Classical Heisenberg spins on the stacked honeycomb lattice, with J₁, J₂, J₃ and J₄

The infinite stacked honeycomb lattice consists of the integer points (x, y, z) with x − y not divisible by 3, with metric R² = x² + xy + y² + 2z². Each site has a classical unit vector S in three dimensions, and H = Σ J Sᵢ·Sⱼ, counting each pair once, with couplings labelled by symmetry class.

class | R² | example | pairs per site
1 | 1 | (1,0,0) to (0,1,0) | 3/2
2 | 2 | (1,0,0) to (1,0,1) | 1
3 | 3 | (0,1,0) to (1,0,1), Δz = ±1 | 3
4 | 4 | (−1,0,0) to (1,0,0) | 3/2

Bound the ground-state energy per site, E₀, for (J₁, J₂, J₃, J₄) = (−12, −5, 11, 6), (10, 3, 1, 2), (10, 7, −7, −9) and (4, −1, −1, 1).

Decimal bounds are rounded outwards (lower ones down, upper ones up). Gaps come from the printed bounds.

The Luttinger–Tisza method relaxes |S| = 1 on every site to ⟨|S|²⟩ = 1 on average. The energy is then a quadratic form in Fourier modes, so E₀ ≥ min λ(k), where λ is the lowest eigenvalue of Λ = ½ Σ J e^(ik·r), summed over the separations r from one sublattice to another. Here k·r = ux + vy + wz, and the sublattices are those of (0,1,0) and (1,0,0). The nonzero upper entries are
Λ₁₁ = Λ₂₂ = J₂ cos w
Λ₁₂ = (1/2)J₁(e^(i(u−v)) + e^(iv) + e^(−iu)) + (1/2)J₃(e^(i(u−v+w)) + e^(i(u−v−w)) + e^(i(v+w)) + e^(i(v−w)) + e^(i(−u+w)) + e^(i(−u−w))) + (1/2)J₄(e^(2iu) + e^(−2iv) + e^(i(−2u+2v)))

Symmetric points of the zone, with some exact eigenvalues, are:
k₁ = (0°, 0°, 0°): (2J₂ − 3J₁ − 6J₃ − 3J₄)/2, (3J₁ + 2J₂ + 6J₃ + 3J₄)/2
k₂ = (120°, 0°, 0°): J₂ (×2)
k₃ = (−60°, 60°, 0°): (J₁ + 2J₂ + 2J₃ − 3J₄)/2, (2J₂ + 3J₄ − J₁ − 2J₃)/2
k₄ = (0°, 0°, 180°): (3J₁ − 2J₂ − 6J₃ + 3J₄)/2, (6J₃ − 3J₁ − 2J₂ − 3J₄)/2
k₅ = (120°, 0°, 180°): −J₂ (×2)
k₆ = (120°, 60°, 180°): (J₁ − 2J₂ − 2J₃ − 3J₄)/2, (2J₃ + 3J₄ − J₁ − 2J₂)/2

For (−12, −5, 11, 6), in terms of each class's mean C = ⟨Sᵢ·Sⱼ⟩, the energy per site is E = −18C₁ − 5C₂ + 33C₃ + 9C₄ ≥ −65. A squared sum of the spins a, b, c, … of a cluster is never negative, and averaging it over the cluster's symmetry images constrains these means. Brackets give the classes of its pairs. Elaborate squares can do better than simple ones, but are listed only where they match the best bound from λ.
On the 6-site cluster a (1,0,0), b (2,0,0), c (0,1,0), d (1,2,0), e (2,0,1), f (0,1,1) [ab, ac in class 1; be, cf in 2; ae, af in 3; bc, bd, cd, ef in a further class 3′, with R² = 3; ad in 4; bf, ce, de, df in a further class 5, with R² = 5], ⟨|3a − b − c + d + e + f|²⟩ = 14 − 12C₁ − 4C₂ + 12C₃ + 6C₄, so L₁ = 7 − 6C₁ − 2C₂ + 6C₃ + 3C₄ ≥ 0. So E + 37 = 3L₁ + (1 + C₂) + 15(1 + C₃) ≥ 0.
In floating point, λ = −29, −5, −9, −37, 5, −21 at the symmetric points. The least found is −37, at k₄.
Collinear spins at azimuth k·r + φ on the site at r (one φ for each sublattice), with k = (0°, 0°, 180°), φ = (0°, 0°), all at polar angle 90° (as whenever none is given), have C = (1, −1, −1, 1) and E = −37. So E₀ = −37. Relative to the size of the upper bound, the gaps were 76% (bonds) and 0 (squares). The lower bound used only ⟨|S|²⟩ = 1, so it holds for every mode. The uniform mode has eigenvalue 19, so at magnetization M, E ≥ −37 + 56M², and a field h ≥ 112, which adds −hM, saturates the spins.

For (10, 3, 1, 2), E = 15C₁ + 3C₂ + 3C₃ + 3C₄ ≥ −24.
On the rectangle a (1,0,0), b (0,1,0), c (1,0,1), d (0,1,1) [ab, cd in 1; ac, bd in 2; ad, bc in 3], ⟨|a + b + c + d|²⟩ = 4 + 4C₁ + 4C₂ + 4C₃, so L₂ = 1 + C₁ + C₂ + C₃ ≥ 0. So E + 18 = 3L₂ + 12(1 + C₁) + 3(1 + C₄) ≥ 0.
Here λ = −18, 3, 0, −18, −3, −4 at the symmetric points. The least found is −18, at k₁ and k₄.
Collinear spins with k = (0°, 0°, 180°), φ = (0°, 180°) have C = (−1, −1, 1, −1) and E = −18. So E₀ = −18. The gaps were 33% (bonds) and 0 (squares).

For (10, 7, −7, −9), E = 15C₁ + 7C₂ − 21C₃ − (27/2)C₄ ≥ −113/2.
On a (0,−1,0), b (2,0,0), c (−1,1,0), d (0,1,0), e (1,0,1) [cd in 1; be, de in 3; ac, bd in 3′; ad in 4; ae, ce in 5; ab, bc in a further class 7, with R² = 7], L₃ = ⟨|b + c + d − a − e|²⟩ = 5 + 2C₁ − 4C₃ − 2C₄ ≥ 0. So E + 77/2 = 3L₂ + 6L₃ + 4(1 + C₂) + (3/2)(1 − C₄) ≥ 0.
Here λ = −25/2, 7, −9/2, −59/2, −7, −65/2 at the symmetric points. The least found is −32.6174, at k = (43.9°, −43.9°, 180°). A grid of N steps along each reciprocal period misses at most B(2π/N)²/8, where B sums bounds on Λ's second derivatives in those phases. With B = 68, the grids N = 8, 64, 8192 (refined only where needed, in interval arithmetic) have the least λ = −32.6157, −32.6163, −32.61738, and so prove E₀ ≥ −37.9, −32.699, −32.6174, in 0.6 s.
Coplanar spins with k = (43.9°, −43.9°, 180°), φ = (0°, −148.7°) have C = (−0.488499, −1, 0.488499, 0.594918) and E ≤ −32.6173. So −32.6174 ≤ E₀ ≤ −32.6173. The gaps were 73% (bonds), 18% (squares) and 0.00031% (Luttinger–Tisza, all from the grid and rounding).

For (4, −1, −1, 1), E = 6C₁ − C₂ − 3C₃ + (3/2)C₄ ≥ −23/2.
On (1,0,0), (0,1,0), (1,0,1) [ab in 1; ac in 2; bc in 3], ⟨|a + 2b − c|²⟩ = 6 + 4C₁ − 2C₂ − 4C₃, so L₄ = 3 + 2C₁ − C₂ − 2C₃ ≥ 0. So E + 19/2 = L₄ + 4(1 + C₁) + (1 − C₃) + (3/2)(1 + C₄) ≥ 0.
Here λ = −11/2, −1, −3/2, −19/2, 1, −1/2 at the symmetric points. The least found is −19/2, at k₄.
Collinear spins with k = (0°, 0°, 180°), φ = (0°, 180°) have C = (−1, −1, 1, −1) and E = −19/2. So E₀ = −19/2. The gaps were 21% (bonds) and 0 (squares).